How a potential on C4 polarizes the rest of benzonitrile

Benzonitrile, C₇H₅N, is the planar ring C(CN)–CH–CH–CH–CH–CH, numbered 1 to 6 in that order, with C7–N8 on C1. The ring atoms lie on a circle in the yz plane, with z pointing from its centre to C1 and numbers increasing from +z towards +y, and outside bonds are radial. Its bonds, and their symmetric copies, are C1–C2 = 1.41, C2–C3 = 1.40, C3–C4 = 1.40, C1–C7 = 1.44, C7–N8 = 1.16 and C–H = 1.09 Å. Ĥ is the Coulomb Hamiltonian of 8 π electrons (46 more are frozen) in 8 orbitals: π₁² π₂² π₃² π₄² of Hartree–Fock (RHF) in cc-pVDZ, and the 4 virtual π combinations closest to the STO-3G space. Its rounded integrals define a finite-basis problem, not the continuum one. Energies are in Eh, with totals counted from E(RHF) = −322.461 Eh. The Fock levels are π₁ −0.548 (24% on C1), π₂ −0.478 (34% on N8), π₃ −0.362, π₄ −0.355 (29% on C1), π₅ 0.165 (26% on C4), π₆ 0.212, π₇ 0.349 (31% on C7) and π₈ 0.465 (23% on C1). Percentages are uncertified weights of orbitals on atoms and, below, of vectors in excitations i → a of the RHF determinant (only the largest are listed).

ψ is the lowest of 924 ¹A₁ states (in C₂v), with energy E₀. Let O_b be the number of π electrons on atom b, in Löwdin-orthogonalized projections of the valence STO-3G functions. Adding −εO_a to Ĥ, where a is C4, changes ⟨O_b⟩ by εR_b to first order. Bound R_b, first when b is C7. Bounds are rounded outwards. Widths are taken from the printed bounds; other table entries, intermediate steps and diagnostics use unrounded values.

As an exception, the self-response's ratio to the uncoupled one comes from the printed numbers. Its range is rounded outwards.

R_b = 2⟨f|K⁻¹|g⟩, where K = Ĥ − E₀, and f and g are the parts of O_aψ and O_bψ orthogonal to ψ. An untimed diagonalization, then verified, supplies ψ and the gap in K ⪰ Δ for each symmetry in which f has a part:
symmetry | states | lowest state | Δ | f consists of | ‖f‖ | ‖g‖ | ⟨f, g⟩
¹A₁ | 923 | 20% π₂ → π₅ | 0.350 | 24% π₄ → π₅ and 18% π₄ → π₇ | 0.6036 | 0.594 | 0.0014

For any x and y, with residuals r = f − Kx and s = g − Ky, J = ⟨f, y⟩ + ⟨x, s⟩ is off by ⟨r|K⁻¹|s⟩. As ‖2K⁻¹ − 1/Δ‖ ≤ 1/Δ, R_b lies in 2J + (⟨r, s⟩ ± ‖r‖‖s‖)/Δ (Barnsley–Robinson). With x = y = 0 this is (0.001418 ± 0.6036×0.5940)/0.350 ≈ [−1.03, 1.03]. Taking x = f/ω, with f's mean excitation energy ω = 0.510, and y likewise, gives 0.0112 + (0.0008170 ± 0.1423×0.07984)/0.350 ≈ [−0.019, 0.046]. Later rows make J stationary in larger spaces: the span of O_cψ over all atoms c, or excitations of the determinant. Widths are relative to the uncertified R_b = 0.0173.
x and y | dimension | ms | 2J | centre shift | ± | R_b | relative width | R_a
x = y = 0 | 0 | 4 | 0 | 0.004 | 1.024 | [−1.03, 1.03] | 11900% | [0.00, 2.09]
x ∝ f, y ∝ g | 1 | 4 | 0.0112 | 0.0023 | 0.0325 | [−0.019, 0.046] | 376% | [1.42, 1.55]
span of all O_cψ | 5 | 5 | 0.0176 | 0.0002 | 0.0224 | [−0.005, 0.041] | 266% | [1.44, 1.55]
singles | 10 | 36 | 0.02 | −0.005 | 0.444 | [−0.43, 0.46] | 5140% | [1.19, 2.25]
up to doubles | 86 | 10 | 0.019 | −0.003 | 0.396 | [−0.39, 0.42] | 4680% | [1.25, 2.14]
up to triples | 298 | 10 | 0.0177 | −0.0016 | 0.0391 | [−0.024, 0.056] | 462% | [1.490, 1.582]
up to quadruples | 624 | 18 | 0.0175 | −0.0005 | 0.0243 | [−0.008, 0.042] | 289% | [1.497, 1.549]
up to quintuples | 836 | 29 | 0.01725 | −0.00001 | 0.00059 | [0.0166, 0.0179] | 7.5% | [1.5059, 1.5076]

2J is no bound off the diagonal: it is too high in the row 'singles' and too low in 'x ∝ f, y ∝ g'. The 5 vectors made from the correlated ψ give an interval 18 times narrower than the 86 excitations of the determinant.

For all atoms, beside the uncertified sum over uncoupled RHF orbitals:
b | bonds from C4 | ⟨f, g⟩ | uncoupled | x ∝ f, y ∝ g | span of all O_cψ | up to quintuples | first of all the trial spaces to fix the sign
C4 | 0 | 0.3643 | 1.493 | [1.42, 1.55] | [1.44, 1.55] | [1.5059, 1.5076] | x ∝ f, y ∝ g
C3, C5 | 1 | −0.1722 | −0.590 | [−0.723, −0.628] | [−0.718, −0.632] | [−0.68469, −0.68374] | x ∝ f, y ∝ g
C2, C6 | 2 | 0.0069 | 0.019 | [0.03, 0.14] | [0.041, 0.130] | [0.09399, 0.09498] | x ∝ f, y ∝ g
C1 | 3 | −0.0280 | −0.292 | [−0.32, −0.17] | [−0.32, −0.21] | [−0.2702, −0.2685] | x ∝ f, y ∝ g
C7 | 4 | 0.0014 | −0.002 | [−0.019, 0.046] | [−0.005, 0.041] | [0.0166, 0.0179] | up to quintuples
N8 | 5 | −0.0072 | −0.058 | [−0.106, −0.019] | [−0.097, −0.051] | [−0.0758, −0.0744] | x ∝ f, y ∝ g

The signs provably alternate with the number of bonds. The uncoupled estimate has the wrong sign at C7. By the best bounds on R_a, the self-response is 1.00 to 1.01 times the uncoupled one.